Quenched free energy of a disordered antiferromagnetic Ising chain in a field

Ising spins ± sit on an infinite chain. A step adds a spin, with weight x if it differs from the last one, times u if it is +. Steps are independently of type A with (x, u) = (2, 4) or B with (x, u) = (1, 1), with probabilities 4/5 and 1/5. Bound γ = lim ⟨ln Z⟩/N = −βf per step.

Bounds are rounded outwards (lower ones down, upper ones up), as are the least and greatest ratios below. Gaps come from the printed numbers.

The state is the last spin, + or −. From the old state (row) to the new (column), the transfer matrices are A = [4 2; 8 1] and B = [1 1; 1 1].

By Jensen, averaging Z itself bounds γ from above: (4/5)A + (1/5)B = [17 9; 33 5]/5 has the characteristic polynomial 25λ² − 110λ − 212 and top eigenvalue (11 + 3√37)/5 ≈ 5.8497, so γ ≤ 1.7664. Multiplying each type's matrix by some c > 0 only adds ⟨ln c⟩ to γ, but can improve this annealed bound (Morita). Annealing shifts the types' frequencies to 0.926 and 0.074, and c = (1, 3) counters that. It gives [19 11; 35 7]/5, with eigenvalue (13 + √421)/5 ≈ 6.7037, and subtracting (1/5) ln 3 leaves γ ≤ 1.6830. Such weights on runs of 2, 3 and 4 steps give 1.6824919, 1.6824869 and 1.6824866. From below, ln Z is convex in the entries' logarithms, so each entry may be replaced by its geometric mean: [3.0314 1.7411; 5.2780 1] has eigenvalue 5.2128, and γ ≥ 1.6511.

End the product of matrices with the column e = (3, 4), which doesn't change γ. A step M after the k steps W multiplies Z by a weighted mean of the ratios of WMe's components to We's, whatever came earlier. So the mean logarithms of the least and greatest ratio bound γ.
k = 0: Ae = (20, 28): 20/3 to 7; Be = (7, 7): 7/4 to 7/3. So (4/5) ln(20/3) + (1/5) ln(7/4) ≤ γ ≤ (4/5) ln 7 + (1/5) ln(7/3), or 1.629 ≤ γ ≤ 1.727.
k = 1: AAe = (136, 188): 47/7 to 34/5; ABe = (42, 63): 21/10 to 9/4; BAe = (48, 48): 48/7; BBe = (14, 14): 2. So (16/25) ln(47/7) + (4/25) ln(21/10) + (4/25) ln(48/7) + (1/25) ln 2 ≤ γ ≤ (16/25) ln(34/5) + (4/25) ln(9/4) + (4/25) ln(48/7) + (1/25) ln 2, or 1.673 ≤ γ ≤ 1.693.
k = 2: AAAe = (920, 1276): 115/17 to 319/47; AABe = (294, 399): 399/188 to 147/68; ABAe = (288, 432): 48/7; ABBe = (84, 126): 2; BAAe = (324, 324): 27/4; BABe = (105, 105): 35/16; BBAe = (96, 96): 48/7; BBBe = (28, 28): 2. So 1.6803 ≤ γ ≤ 1.6845.
k = 3: AAAAe = (6232, 8636): 6.768 to 779/115; AAABe = (1974, 2751): 987/460 to 2.156; AABAe = (2016, 2736): 48/7; AABBe = (588, 798): 2; ABAAe = (1944, 2916): 27/4; ABABe = (630, 945): 35/16; ABBAe = (576, 864): 48/7; ABBBe = (168, 252): 2; BAAAe = (2196, 2196): 61/9; BAABe = (693, 693): 77/36; BABAe = (720, 720): 48/7; BABBe = (210, 210): 2; BBAAe = (648, 648): 27/4; BBABe = (210, 210): 35/16; BBBAe = (192, 192): 48/7; BBBBe = (56, 56): 2. The unrounded ratios give 1.68208 ≤ γ ≤ 1.68293.

Gaps are relative to the plain annealed bound's excess over the last row's midpoint, 0.0839.
k | sequences | γ ≥ | γ ≤ | gap | time
3 | 16 | 1.68208 | 1.68293 | 1.0% | <0.01 s
4 | 32 | 1.68239 | 1.68258 | 0.23% | <0.01 s
5 | 64 | 1.682468 | 1.682506 | 0.045% | <0.01 s
6 | 128 | 1.6824824 | 1.6824903 | 0.0094% | <0.01 s
7 | 256 | 1.6824857 | 1.6824874 | 0.0020% | <0.01 s
8 | 512 | 1.68248636 | 1.68248671 | 0.00042% | <0.01 s

The periodic chain AABAA = [3024 1134; 4104 1539] grows at 1.6851 per step, above γ. Long pure stretches, with eigenvalues (5 + √73)/2 and 2, give 1.6689, below γ.